Glauber dynamics of the Ising antiferromagnet in a field on the honeycomb lattice with a site on every edge

Every site of the honeycomb lattice with a site on every edge (each corner site has 3 neighbours; each edge site has 2 neighbours) has a spin + or −. A configuration's weight has a factor 1/4 per bond with equal spins and 5 per +. At rate 1 each site is redrawn given the rest. Bound the generator's least nonzero decay rate Δ, for all large periodic systems whose sides are multiples of 6 cells.

All bounds and ranges are rounded outwards (lower limits down, upper ones up). The percentage width comes from the printed bounds.

Dobrushin's bound. A one-site difference between two coupled copies heals at rate 1. It spreads to a neighbour no faster than its influence, the total variation by which it changes that neighbour's law. So Δ ≥ 1 − Σ influence. Throughout, outside neighbours are treated as independent, even if shared or adjacent, which only adds cases. A site's law, as one neighbour (the partner) changes, with one row for each value of its odds:
other neighbours | odds +:− without the partner | P(+) if the partner is +, − | influence
corner site:
++ | 5:16 | 5/69, 5/9 | 100/207
+− | 5:1 | 5/9, 20/21 | 25/63
−− | 80:1 | 20/21, 320/321 | 100/2247
edge site:
+ | 5:4 | 5/21, 5/6 | 25/42
− | 20:1 | 5/6, 80/81 | 25/162
Here weighting corner and edge sites 4:3 multiplies each term by the neighbour's weight over the site's, and 1 − max((9/4)·25/42, (8/3)·100/207) is −19/56, so it fails.

Pairs. Minus the generator is a sum H of projectors hₓ = 1 − (conditional average over site x), which commute unless adjacent, so H² ≥ H + Σ{h,h′} over bonds. Also {h,h′} ≥ −c(th + h′/t) for any t > 0, with c the two sites' maximal correlation given the rest. The largest distinct values:
their odds without each other | joint weights | c²
5:16, 5:4 | [[25,80], [320,64]] | 24000²/(105·384·345·144) = 0.2876
5:16, 20:1 | [[25,5], [320,4]] | 1500²/(30·324·345·9) = 0.07455
5:1, 5:4 | [[25,80], [20,4]] | 1500²/(105·24·45·84) = 0.2362
5:1, 20:1 | [[100,20], [80,1]] | 1500²/(120·81·180·21) = 0.06124
80:1, 5:4 | [[100,320], [5,1]] | 1500²/(420·6·105·321) = 0.02649
80:1, 20:1 | [[1600,320], [80,1]] | 24000²/(1920·81·1680·321) = 0.006868
So c ≤ 0.5363. Then weighting corner and edge sites 5:4 multiplies each term by the neighbour's weight over the site's, and 1 − max((12/5)·0.5363, (5/2)·0.5363) is about −0.34, so it fails.

Clusters. A semidefinite program shares the products in H² among the bonds and the connected sets of k sites, so that each set's Σb{h,h′} + Σah is ≥ 0 for every boundary. Then Δ ≥ 1 − Σa, summed over the sets that contain a site.
k | shapes | boundary cases | Δ ≥ (each a constant) | Δ ≥ (each a depends on the neighbours) | unknowns in the latter | seconds
2 | 1 | 6 | fails (≈ −0.31) | fails (≈ −0.071) | 10 | 0.02
3 | 2 | 18 | fails (≈ −0.047) | 0.00897 | 33 | 0.05
4 | 2 | 22 | fails (≈ −0.011) | 0.0342 | 48 | 0.1
5 | 3 | 37 | 0.0220 | 0.0556 | 80 | 1
Without the positive products of non-neighbours, k = 5 gives none.

Upper bound. Δ ≤ ⟨H²⟩/⟨H⟩ for any test function. Take Σεₓuₓ, with u = 1, −1 on +, − and ε alternating in sign, of size 4:3 on corner and edge sites. With dₓ = hₓuₓ, the ratio is 1 + 2Σ_bonds Re(ε*ε′)⟨dd′⟩/Σ_sites |ε|²⟨d²⟩. Each average lies between its extremes over all boundary conditions of a surrounding patch:
patch | ⟨d²⟩ corner | ⟨d²⟩ edge | ⟨dd′⟩ | Δ ≤
5 sites (0.01 s) | 0.284 to 0.472 | 0.157 to 0.68 | 0.073 to 0.276 | 0.686
10 sites (0.01 s) | 0.344 to 0.458 | 0.205 to 0.569 | 0.09 to 0.186 | 0.569
14 sites (0.02 s) | 0.376 to 0.426 | 0.221 to 0.53 | 0.096 to 0.184 | 0.506
20 sites (0.3 s) | 0.386 to 0.423 | 0.233 to 0.433 | 0.1 to 0.15 | 0.430
Per cell, the last is 1 + (−144·0.1)/(32·0.423 + 27·0.433). So 0.0556 ≤ Δ ≤ 0.430, a width of 87% of the upper bound.